Stability against breakup of charges (+4, −1, −1, −1) of masses (1.5, 1.5, 1, 1)

Four point charges move in continuous three-dimensional space, with H = Σ pᵢ²/2mᵢ + Σᵢ<ⱼ qᵢqⱼ/rᵢⱼ and ħ = 1. Particles 1 to 4 have charges +4, −1, −1, −1 and masses 1.5, 1.5, 1, 1. E is the bottom of the spectrum, at zero total momentum, with identical particles symmetric in space. Labels such as 12 name groups of particles. Is there a bound state, and by how much?

All bounds are rounded outwards (lower ones down, upper ones up). Percentages come from the printed numbers and, except the first trial function's, are rounded down.

By the HVZ theorem the continuum starts at the lowest breakup into two fragments. A trial energy proves binding only against lower bounds on those. A fragment with no attraction counts as 0, and a pair with attraction −g/r and ν = 1/mᵢ + 1/mⱼ has −g²/(2ν). Triples are bounded below by a verified local energy (Barta) or by their pairs. Upper bounds come from Gaussians or from their own breakups. Rounded outwards:
12: g = 4, ν = 4/3, energy −6
13, 14: g = 4, ν = 5/3, energy −4.8
123, 124: [−9.4892, −9.4701], at least 57% below its pair 12
134: [−8.3522, −8.3395], at least 73% below its pair 13

The breakups, up to symmetry, are:
fragments | their charges | energy
123 + 4 | +2, −1 | [−9.4892, −9.4701]
134 + 2 | +2, −1 | [−8.3522, −8.3395]
12 + 34 | +3, −2 | −6
13 + 24 | +3, −2 | −4.8
234 + 1 | −3, +4 | 0
The lowest is 123 + 4. If the lowest breakup has oppositely charged fragments, their 1/r tail binds them. Here every breakup is of that type. So the system is bound whatever a trial function gives.

A first trial function is exp(−Σ aᵢⱼrᵢⱼ²), with a₁₂ = 2.1, a₁₃ = a₁₄ = 0.96 and the rest zero. Its kinetic energy is (3/2)Σaν ≈ (3/2)(2.1 × 4/3 + 2 × 0.96 × 5/3) ≈ 9.00. Each ⟨1/r⟩ is √(8/(πΩ)), where Ω is the pair's resistance in a network of conductances aᵢⱼ: Ω₁₂ = 0.4762, Ω₁₃ = Ω₁₄ = 1.042, Ω₂₃ = Ω₂₄ = 1.518, Ω₃₄ = 2.083. The potential energy is −4 × 2.312 − 8 × 1.563 + 2 × 1.295 + 1.106 ≈ −18.06. The total, about −9.06, is 4.5% short of −9.4892.

Sums of such Gaussians, symmetrized and with every aᵢⱼ locally optimized as a random search adds terms, under a growing cap on their widths, give in ball arithmetic the upper bounds U. Margins are relative, and rounded down.
Gaussians | U | margin below −9.4892 | below −9.4701 (no proof) | seconds
1 | −9.97 | 5.06% | 5.27% | 0.02
3 | −11.28 | 18.8% | 19.1% | 0.08
8 | −11.60 | 22.2% | 22.4% | 0.3
20 | −11.6729 | 23.0% | 23.2% | 1.1
60 | −11.6835 | 23.1% | 23.3% | 2.8
200 | −11.6841 | 23.1% | 23.3% | 12

U first passes −9.4892 with one Gaussian. The system is bound, by at least 2.19. A separate splitting of H into triples gives E ≥ −11.838, so the binding energy is at most 2.37.

In the last trial state (⟨1/r⟩ is rounded so as to raise the energy, and ⟨r⟩ is uncertified):
pairs | qᵢqⱼ | ⟨1/r⟩ | ⟨r⟩ | ⟨r⟩ of the pair alone
12 | −4 | 2.8094 | 0.543 | 0.500
13, 14 | −4 | 2.0578 | 0.751 | 0.625
23, 24 | +1 | 1.5221 | 0.894 | –
34 | +1 | 1.2888 | 1.05 | –